Counting the vibrational levels of ²⁰²Hg–⁸⁴Kr

Let ρ = r/(4.1 Å) > 0 be the scaled separation in ²⁰²Hg–⁸⁴Kr, and u = 1/ρ. Without rotation, in cm⁻¹,

H = −B d²/dρ² + V, B = 0.01692, V = −129u⁶ − 524u⁸ + 511u¹⁰.

B belongs to the reduced mass 59.28 daltons. V was fitted to counterpoise-corrected CCSD(T) energies in a diffuse triple-zeta basis from 3.7 to 9.0 Å (rms error 2% of the depth), so its coefficients are not the true long-range constants. The rounded numbers define H, whose continuum starts at 0.

Bound the number N of negative eigenvalues, and the scattering length of this model. All claims are about this model, not about experiment.

Bounds on the scattering length, and figures marked "at least" or "at most", are rounded outwards (lower ones down, upper ones up).

The substitution ψ(ρ) = ρφ(u) turns ⟨H⟩/B into ∫(φ′² + qφ²)du, where bound states have φ(0) = 0, and

q = V/(Bu⁴) ≈ −7624u² − 30970u⁴ + 30200u⁶.

The long tail is now a finite well, since q ≥ 0 beyond u ≈ 1.10932. Bargmann's bound is the integral of u|q| over that well, about 2886.37 + 9618.63 − 8657.16 = 3847.84, so N ≤ 3847.

The curve Au¹⁰ − Cu⁶ is solvable at zero energy, by u·exp(−√(A/B)u⁴/4) times Laguerre polynomials, and gains a level each time C/√(AB) passes 5, 13, 21, …. It lies under V for A = 220 and C = 364.9, as 235.9 − 524u² + 291u⁴ ≥ 0. Then C/√(AB) = 189.13, so N ≤ 24.

By Sturm's oscillation theorem, N is the number of nodes of the solution of φ″ = qφ that decays into the repulsive wall; it need not vanish at u = 0. Enclose q between staircases and integrate from a point beyond which q ≥ 0. The higher staircase, started with φ = 0, raises H and can only lose nodes. The lower one, started with φ′ = 0, can only gain them. On 5 steps of 0.23, with the phase 0.23√(−q) of each step in units of π:

u | q at most | phase | nodes so far | q at least | phase | nodes so far
1.15 to 0.92 | 5700 | – | 0 | −10400 | 7.47 | 7
0.92 to 0.69 | −7300 | 6.26 | 6 | −10500 | 7.50 | 15
0.69 to 0.46 | −2700 | 3.80 | 10 | −7400 | 6.30 | 21
0.46 to 0.23 | −400 | 1.46 | 11 | −2800 | 3.87 | 25
0.23 to 0 | 0 | – | 12 | −500 | 1.64 | 27

These staircases give 12 ≤ N ≤ 27. Once the two counts agree, no level crosses zero between the staircases, and the scattering length −4.1φ′(0)/φ(0) Å lies between theirs. Starting from u = 1.2:

steps | N | scattering length (Å) | time
16 | 18 to 23 | no bound | 20 ms
64 | 20 to 21 | no bound | 80 ms
256 | 20 | [−104, 10] | 10 ms
1024 | 20 | [−14, 0] | 60 ms
4096 | 20 | [−8.0, −4.7] | 200 ms
16384 | 20 | [−6.67, −5.88] | 900 ms
65536 | 20 | [−6.37, −6.17] | 3.5 s

So ²⁰²Hg–⁸⁴Kr has exactly 20 vibrational levels in this model. Bargmann's integral is 192 times that, and the solvable curve has 4 too many. The semiclassical count, the integer part of ∫√(−q)du/π + 3/8 = 20.801, is right. Gribakin and Flambaum's estimate of the length is 18.3126(1 − tan 20.3014779π) = −7.140 Å, which is too low by at least 0.77 Å. Some other isotopes, with 65536 steps:

pair | B | semiclassical | N | scattering length (Å)
¹⁹⁹Hg–⁸²Kr | 0.01728 | 20.59 | 20 | [13.480, 13.552]
²⁰²Hg–⁸²Kr | 0.01721 | 20.63 | 20 | [10.881, 10.960]
²⁰⁰Hg–⁸⁶Kr | 0.01669 | 20.94 | 20 | [−77.5, −75.5]
²⁰²Hg–⁸⁶Kr | 0.01664 | 20.97 | 20 | [−183.5, −175.3]

Gaps and ratios use the printed bounds unless stated. Intermediate decimals and uncertified values are each rounded from full precision.